The one-dimensional soft-Coulomb model of H₃

Three electrons on a continuous line repel by w(r) = 1/√(r² + 1), in atomic units. Fixed nuclei of charges 1, 1 and 1 at x = −2, 0.5 and 2 attract each with v(x) = −1/√((x + 2)² + 1) − 1/√((x − 0.5)² + 1) − 1/√((x − 2)² + 1). E is the lowest doublet, and E′ the lowest quartet. Nuclear repulsion is not included.

Bounds, including those on v and orbital energies, are rounded outwards (lower ones down, upper ones up). Gaps come from the printed numbers.

Cutting the line at ±16 with Neumann conditions can only lower E, and v ≥ −0.192 outside. With one, two or three electrons out there, their repulsion dropped and the rest bounded as below, the energy is at least −2.775 − 0.192 = −2.967, −1.687 − 2 × 0.192 = −2.071 or −3 × 0.192 = −0.576. So a lower bound for |x| < 16 holds on the whole line, up to −2.967.

At the nuclei, v(−2) = −1 − 1/√7.25 − 1/√17 = −1.614, v(0.5) = −1/√7.25 − 1 − 1/√3.25 = −1.926 and v(2) = −1/√17 − 1/√3.25 − 1 = −1.797. Inside the cuts, orbitals 1 to 4 have energies of at least −1.687, −1.319, −0.971, −0.648. Dropping w gives E ≥ −2 × 1.687 − 1.319 = −4.693.

A preliminary trial state gives E ≤ −3.27. Bazley's inequality w ≥ P[P(w + c)⁻¹P]⁻¹P − c holds for any projection P and shift c > 0. If P keeps the orbital products with energy under the cutoff −3.27 + 3c, all others stay at or above −3.27, and a finite matrix gives the bound. Projected singly, the pairs in the orbitals (1,1,2), even or odd under exchange, would trade means for harmonic means:
pair | number | ⟨w⟩ | 1/⟨1/(w + 0.02)⟩ − 0.02
(1,1) even | 1 | 0.676 | 0.584
(1,2) odd | 1.5 | 0.503 − 0.114 ≈ 0.389 | 0.341
(1,2) even | 0.5 | 0.503 + 0.114 ≈ 0.617 | 0.508
First order is about −4.693 + 0.676 + 1.5 × 0.389 + 0.5 × 0.617 ≈ −3.125. The cutoff −3.21 keeps 31 doublets and gives −3.298. The best trial state's main configurations in the first eight orbitals have these uncertified weights.
orbitals | energy | in that matrix's lowest state | in the best trial state
(1,1,2) | −2 × 1.687 − 1.319 = −4.693 | 0.7901 | 0.7759
(1,2,3) | −1.687 − 1.319 − 0.971 = −3.977 | 0.0789 | 0.0864
(1,1,4) | −2 × 1.687 − 0.648 = −4.022 | 0.0572 | 0.0631
(1,1,3) | −2 × 1.687 − 0.971 = −4.345 | 0.0575 | 0.0529
(1,2,4) | −1.687 − 1.319 − 0.648 = −3.654 | 0.0024 | 0.0035
(1,3,4) | −1.687 − 0.971 − 0.648 = −3.306 | 0.0020 | 0.0032
(2,3,3) | −1.319 − 2 × 0.971 = −3.261 | 0.0023 | 0.0029
all others | – | 0.0096 | 0.0121

Rayleigh–Ritz with walls at ±16 gives upper bounds, and gaps are relative to w's effect, 1.41.
c | cutoff | Neumann states | lower | upper | gap | time
0.02 | −3.21 | 31 | −3.298 | −3.275 | 1.6% | 40 ms
0.2 | −2.67 | 77 | −3.288 | −3.277 | 0.78% | 50 ms
0.5 | −1.77 | 302 | −3.2832 | −3.2803 | 0.21% | 0.097 s
1 | −0.27 | 1359 | −3.28169 | −3.28104 | 0.046% | 1.0 s
So −3.28169 ≤ E ≤ −3.28104. Removing electrons in turn (the least spin is lowest, by Lieb–Mattis) leaves H₃⁺ in [−2.77441, −2.77439], costing 0.50663 to 0.50730, then H₃²⁺ in [−1.68669, −1.68668], costing 1.08770 to 1.08773.

The same method encloses the other state.
state | bound without w (inside the cuts) | main orbitals and weight | lower | upper | minus E
lowest quartet | −3.977 | (1,2,3), 84% | −2.94022 | −2.93959 | [0.34082, 0.34210]

Moving the three nuclei gives:
spacings | nuclear repulsion | that plus E | E′ − E
1.5, 0.5 | w(0.5) + w(1.5) + w(2) = 1.8963 | [−1.8991, −1.8963] | [0.60083, 0.60459]
2, 1 | w(1) + w(2) + w(3) = 1.4705 | [−2.0571, −2.0550] | [0.4633, 0.4673]
2.5, 1.5 | w(1.5) + w(2.5) + w(4) = 1.168626 | [−2.11307, −2.11241] | [0.34082, 0.34210]
3, 2 | w(2) + w(3) + w(5) = 0.9596 | [−2.1104, −2.1084] | [0.2323, 0.2353]
4, 3 | w(3) + w(4) + w(7) = 0.7002 | [−2.05340, −2.05275] | [0.08460, 0.08569]
So along this path the total has a local minimum between (2, 1) and (3, 2).